A Bose mixture of 10 + 3 particles with masses 1 and 2

In the 3D continuum (ħ = 1), 10 bosons A of mass 1 and 3 bosons B of mass 2 attract through −g/r, with g = 3 for AA, 2 for BB and 1 for AB. Bound the lowest energy E at zero total momentum.

Final and intermediate bounds are rounded outwards (lower ones down, upper ones up). Gaps come from the printed bounds.

1. Sharing the kinetic energy. Give like pairs k = (pᵢ − pⱼ)/2, and unlike ones, with i in A, k = xpᵢ − ypⱼ, where x + y = 1. Each k is conjugate to its pair's separation, so if the kinetic energy is Σ ak², H is a sum of hydrogen atoms, each at least −g²/(4a). Let S and S′ be each species' sum of p², and ±Q its total momentum. Then Σ k² is (10S − Q²)/4 over AA, (3S′ − Q²)/4 over BB, and 3x²S + 10y²S′ + 2xyQ² over AB. Matching the kinetic energy fixes the three a. The best x below comes from a scan.
x = 1/2: (29/169)(10S − Q²)/4 + (3/169)(3S′ − Q²)/4 + (16/169)(3S/4 + 5S′/2 + Q²/2) = S/2 + S′/4,
so E ≥ −(45·3²/(29/169) + 3·2²/(3/169) + 30·1²/(16/169))/4 ≥ −838.3.
x = 2/3: (1/8)(10S − Q²)/4 + (1/8)(3S′ − Q²)/4 + (9/64)(4S/3 + 10S′/9 + 4Q²/9) = S/2 + S′/4,
so E ≥ −(45·3²/(1/8) + 3·2²/(1/8) + 30·1²/(9/64))/4 = −2662/3 ≥ −887.4.
x = 0.55: (815/5043)(10S − Q²)/4 + (241/5043)(3S′ − Q²)/4 + (1600/15129)(0.9075S + 2.025S′ + 0.495Q²) = S/2 + S′/4,
so E ≥ −(45·3²/(815/5043) + 3·2²/(241/5043) + 30·1²/(1600/15129))/4 ≥ −760.3.

2. Local energy. For ψ > 0, E is at least the least Hψ/ψ (Barta). Take a product of e^(−cr) over pairs, with c = μg and μ the reduced mass. Every 1/r cancels, each pair leaves −c²/(2μ), and each angle leaves −w cos θ, with w the product of the corner's two c over its mass. Maximize each triangle's three angles together. With unit vectors eᵢ along the opposite sides, taken round the triangle, Σ wᵢ cos θᵢ = w₁w₂w₃(Σ 1/wᵢ² − |Σ eᵢ/wᵢ|²)/2. Drop the square, unless one 1/w outweighs the other two: then the maximum is on a line, the two larger w less the smallest. Here c = 3/2 for AA, 2 for BB and 2/3 for AB, and the pairs leave −45·(9/4) − 3·2 − 30·(1/3) = −469/4.
120 triangles AAA: w = 9/4, 9/4, 9/4 give at most 3·(9/4)/2 = 3.375
135 triangles AAB: w = 1, 1, 2/9 give at most 1 + 1 − 2/9 ≤ 1.778
30 triangles ABB: w = 4/9, 2/3, 2/3 give at most ((2/3)·(2/3)/(4/9) + (2/3)·(4/9)/(2/3) + (2/3)·(4/9)/(2/3))/2 ≤ 0.9445
One triangle BBB: w = 2, 2, 2 give at most 3·2/2 = 3
So E ≥ −469/4 − 120·3.375 − 135·1.778 − 30·0.9445 − 3 ≥ −793.7.

3. Product states. Any state bounds E from above, by −V²/(4T) after the best dilation, where V is its attraction and T its kinetic energy less the centre of mass's. N particles of mass m add N(1/m − 1/16)⟨p²⟩/2 to T. Clouds from e^(−ar) and e^(−br) have ⟨1/r₁₂⟩ = ab(a² + 3ab + b²)/(a + b)³, which is 5a/8 at a = b. For e^(−ar²/2) and e^(−br²/2) it's 2√(ab/(π(a + b))). T is 75/16 of an A's ⟨p²⟩ plus 21/32 of a B's.
With A in e^(−r) and B in e^(−r), T = 75/16 + 21/32 = 171/32 and V = 135·5·1/8 + 6·5·1/8 + 30·5·1/8 ≥ 106.87. So E ≤ −106.87²/(4·(171/32)) ≤ −534.3.
With A in e^(−r²/2) and B in e^(−r²/2), T = 1.5·(75/16 + 21/32) = 513/64 and V = (2/√π)(135·√(1/2) + 6·√(1/2) + 30·√(1/2)) ≥ 136.43. So E ≤ −136.43²/(4·(513/64)) ≤ −580.5.

Result: −760.3 ≤ E ≤ −580.5. Relative to the trial state's total binding, 580.5, the gaps are 44.4% (shared kinetic energy at x = 1/2), 52.9% (shared kinetic energy at x = 2/3), 31.0% (shared kinetic energy at x = 0.55) and 36.7% (local energy). Alone, each species' energy is at least −N²(N − 1)mg²/16 (Hall–Post), or −2025/4 − 9 in all, so mixing gains at least 65.2.

Second case. 10 bosons A of mass 1 and 3 bosons B of mass 2 attract through −g/r, with g = 1 for AA, 1 for BB and 4 for AB.

1. Sharing the kinetic energy.
x = 1/2: (29/169)(10S − Q²)/4 + (3/169)(3S′ − Q²)/4 + (16/169)(3S/4 + 5S′/2 + Q²/2) = S/2 + S′/4,
so E ≥ −(45·1²/(29/169) + 3·1²/(3/169) + 30·4²/(16/169))/4 = −39884/29 ≥ −1376.
x = 2/3: (1/8)(10S − Q²)/4 + (1/8)(3S′ − Q²)/4 + (9/64)(4S/3 + 10S′/9 + 4Q²/9) = S/2 + S′/4,
so E ≥ −(45·1²/(1/8) + 3·1²/(1/8) + 30·4²/(9/64))/4 = −2848/3 ≥ −950.
x = 0.77: (14045/212521)(10S − Q²)/4 + (42627/212521)(3S′ − Q²)/4 + (40000/212521)(1.7787S + 0.529S′ + 0.3542Q²) = S/2 + S′/4,
so E ≥ −(45·1²/(14045/212521) + 3·1²/(42627/212521) + 30·4²/(40000/212521))/4 ≥ −812.

2. Local energy. Here c = 1/2 for AA, 1 for BB and 8/3 for AB, and the pairs leave −45·(1/4) − 3·(1/2) − 30·(16/3) = −691/4.
120 triangles AAA: w = 1/4, 1/4, 1/4 give at most 3·(1/4)/2 = 0.375
135 triangles AAB: w = 4/3, 4/3, 32/9 give at most ((32/9)·(4/3)/(4/3) + (32/9)·(4/3)/(4/3) + (4/3)·(4/3)/(32/9))/2 ≤ 3.806
30 triangles ABB: w = 64/9, 4/3, 4/3 give at most ((64/9)·(4/3)/(4/3) + (64/9)·(4/3)/(4/3) + (4/3)·(4/3)/(64/9))/2 ≤ 7.237
One triangle BBB: w = 1/2, 1/2, 1/2 give at most 3·(1/2)/2 = 0.75
So E ≥ −691/4 − 120·0.375 − 135·3.806 − 30·7.237 − 0.75 ≥ −950.

3. Product states. T is 75/16 of an A's ⟨p²⟩ plus 21/32 of a B's.
With A in e^(−3r) and B in e^(−5r), T = (75/16)·9 + (21/32)·25 = 1875/32 and V = 45·5·3/8 + 3·5·5/8 + 120·3·5·(3² + 3·3·5 + 5²)/8³ ≥ 371.48. So E ≤ −371.48²/(4·(1875/32)) ≤ −588.
With A in e^(−3r²/2) and B in e^(−7r²/2), T = 1.5·((75/16)·3 + (21/32)·7) = 1791/64 and V = (2/√π)(45·√(3/2) + 3·√(7/2) + 120·√2.1) ≥ 264.74. So E ≤ −264.74²/(4·(1791/64)) ≤ −626.

Result: −812 ≤ E ≤ −626. Relative to the trial state's total binding, 626, the gaps are 120% (shared kinetic energy at x = 1/2), 51.8% (shared kinetic energy at x = 2/3), 29.7% (shared kinetic energy at x = 0.77) and 51.8% (local energy). Alone, each species' energy is at least −N²(N − 1)mg²/16 (Hall–Post), or −225/4 − 9/4 in all, so mixing gains at least 567.

Third case. 10 bosons A of mass 1 and 3 bosons B of mass 2 attract through −g/r, with g = 1 for AA, 3 for BB and 1 for AB.

1. Sharing the kinetic energy.
x = 1/2: (29/169)(10S − Q²)/4 + (3/169)(3S′ − Q²)/4 + (16/169)(3S/4 + 5S′/2 + Q²/2) = S/2 + S′/4,
so E ≥ −(45·1²/(29/169) + 3·3²/(3/169) + 30·1²/(16/169))/4 ≥ −525.1.
x = 2/3: (1/8)(10S − Q²)/4 + (1/8)(3S′ − Q²)/4 + (9/64)(4S/3 + 10S′/9 + 4Q²/9) = S/2 + S′/4,
so E ≥ −(45·1²/(1/8) + 3·3²/(1/8) + 30·1²/(9/64))/4 = −592/3 ≥ −197.4.
x = 0.69: (30605/267289)(10S − Q²)/4 + (37843/267289)(3S′ − Q²)/4 + (40000/267289)(1.4283S + 0.961S′ + 0.4278Q²) = S/2 + S′/4,
so E ≥ −(45·1²/(30605/267289) + 3·3²/(37843/267289) + 30·1²/(40000/267289))/4 ≥ −196.1.

2. Local energy. Here c = 1/2 for AA, 3 for BB and 2/3 for AB, and the pairs leave −45·(1/4) − 3·(9/2) − 30·(1/3) = −139/4.
120 triangles AAA: w = 1/4, 1/4, 1/4 give at most 3·(1/4)/2 = 0.375
135 triangles AAB: w = 1/3, 1/3, 2/9 give at most ((1/3)·(1/3)/(2/9) + (1/3)·(2/9)/(1/3) + (1/3)·(2/9)/(1/3))/2 ≤ 0.4723
30 triangles ABB: w = 4/9, 1, 1 give at most 1 + 1 − 4/9 ≤ 1.556
One triangle BBB: w = 9/2, 9/2, 9/2 give at most 3·(9/2)/2 = 6.75
So E ≥ −139/4 − 120·0.375 − 135·0.4723 − 30·1.556 − 6.75 ≥ −197.0.

3. Product states. T is 75/16 of an A's ⟨p²⟩ plus 21/32 of a B's.
With A in e^(−3r) and B in e^(−5r), T = (75/16)·9 + (21/32)·25 = 1875/32 and V = 45·5·3/8 + 9·5·5/8 + 30·3·5·(3² + 3·3·5 + 5²)/8³ ≥ 181.93. So E ≤ −181.93²/(4·(1875/32)) ≤ −141.2.
With A in e^(−r²) and B in e^(−5r²/2), T = 1.5·((75/16)·2 + (21/32)·5) = 1215/64 and V = (2/√π)(45·√1 + 9·√(5/2) + 30·√(10/7)) ≥ 107.29. So E ≤ −107.29²/(4·(1215/64)) ≤ −151.5.

Result: −196.1 ≤ E ≤ −151.5. Relative to the trial state's total binding, 151.5, the gaps are 247% (shared kinetic energy at x = 1/2), 30.3% (shared kinetic energy at x = 2/3), 29.4% (shared kinetic energy at x = 0.69) and 30.0% (local energy). Alone, each species' energy is at least −N²(N − 1)mg²/16 (Hall–Post), or −225/4 − 81/4 in all, so mixing gains at least 75.